The mixture A₂B in a two-dimensional trap, with Coulomb forces

Two bosons A of mass 3 and one particle B of mass 4 move in ℝ², each with p²/2m + ½mx² (ħ = ω = 1). A pair at distance r has V = 2.25/r for AA and V = 0.75/r for AB. E is the ground-state energy.

Bounds, including those on the pairs' levels, are rounded outwards (lower ones down, upper ones up). The gap and its percentage come from the printed numbers.

The total mass is 6 + 4 = 10. Post's identity makes H − 1 a sum of pair terms ½wp² + ½kr² + V, with k = mm′/10 and w = (m + m′)²/(10mm′). Bazley's projection certifies their levels.
pair | number | k | w | √(wk) | first order | level ≥
AA | 1 | 9/10 | 2/5 | 0.6000 | 0.6000 + 4.8843 | 2.9990
AB | 2 | 6/5 | 49/120 | 0.7000 | 0.7000 + 1.7405 | 1.8964
So E ≥ 1 + 2.9990 + 2 × 1.8964 = 7.7918.

The internal kinetic energy of A₂ can be reshared, since any normalized mix of pᵢ − P/N, pⱼ − P′/N′ and two species' relative momentum is conjugate to r, with P and P′ their total momenta. A share s from N bosons of total mass M gives like pairs w = 4s/M, and n unlike pairs √w = Σ√(s(N − 1)²/Mn) + √((M + M′)²/10MM′n). A gives 0.63 (was 3/5) to AA and 0.37 (was 2/5) to AB (0.34 s to optimize).
pair | w, rounded down | √(wk) | first order | level ≥
AA | 0.63 × 2/3 ≥ 0.42000 | 0.6148 | 0.6148 + 4.8251 | 3.0114
AB | [√(0.37 × 1/12) + √(5/24)]² ≥ 0.39946 | 0.6924 | 0.6924 + 1.7501 | 1.8904
Now E ≥ 1 + 3.0114 + 2 × 1.8904 = 7.7922.

From above take exp(−½Σar²), with a = 0.057 for AA and 0.67 for AB. A pair has ⟨r²⟩ = R and ⟨1/r⟩ = √(π/R), where R is its resistance in a network of conductances a. Modes within A have stiffness 2 × 0.057 + 1 × 0.67 = 0.784. Energies are rounded up.
pair | R | (1/2)a(1/m + 1/m′) | (1/2)kR | ⟨V⟩ | all such pairs
AA | 2/0.784 ≈ 2.55102 | 0.0190 | 1.1480 | 2.4969 | 3.6639
AB | (1/2)/0.784 + 1/1.340 ≈ 1.38402 | 0.1955 | 0.8305 | 1.1300 | 4.3120
With the centre of mass, E ≤ 8.9759.

So 7.7922 ≤ E ≤ 8.9759. The gap 1.1837 is 25% of the trial state's Σ|⟨V⟩| = 4.76, and resharing gained little. Gaussians of the unrounded widths overshoot the reshared levels by totals of 0.7158 for AA and 0.4288 for AB, leaving 0.0391 for the trial state's extra kinetic energy and rounding.

Scaling every V gives:
V for AB | A's share to AB | Post | reshared | upper
0.15/r | 0.44 | 4.367 | 4.367 | 4.509
3/r | 0.39 | 15.612 | 15.612 | 20.122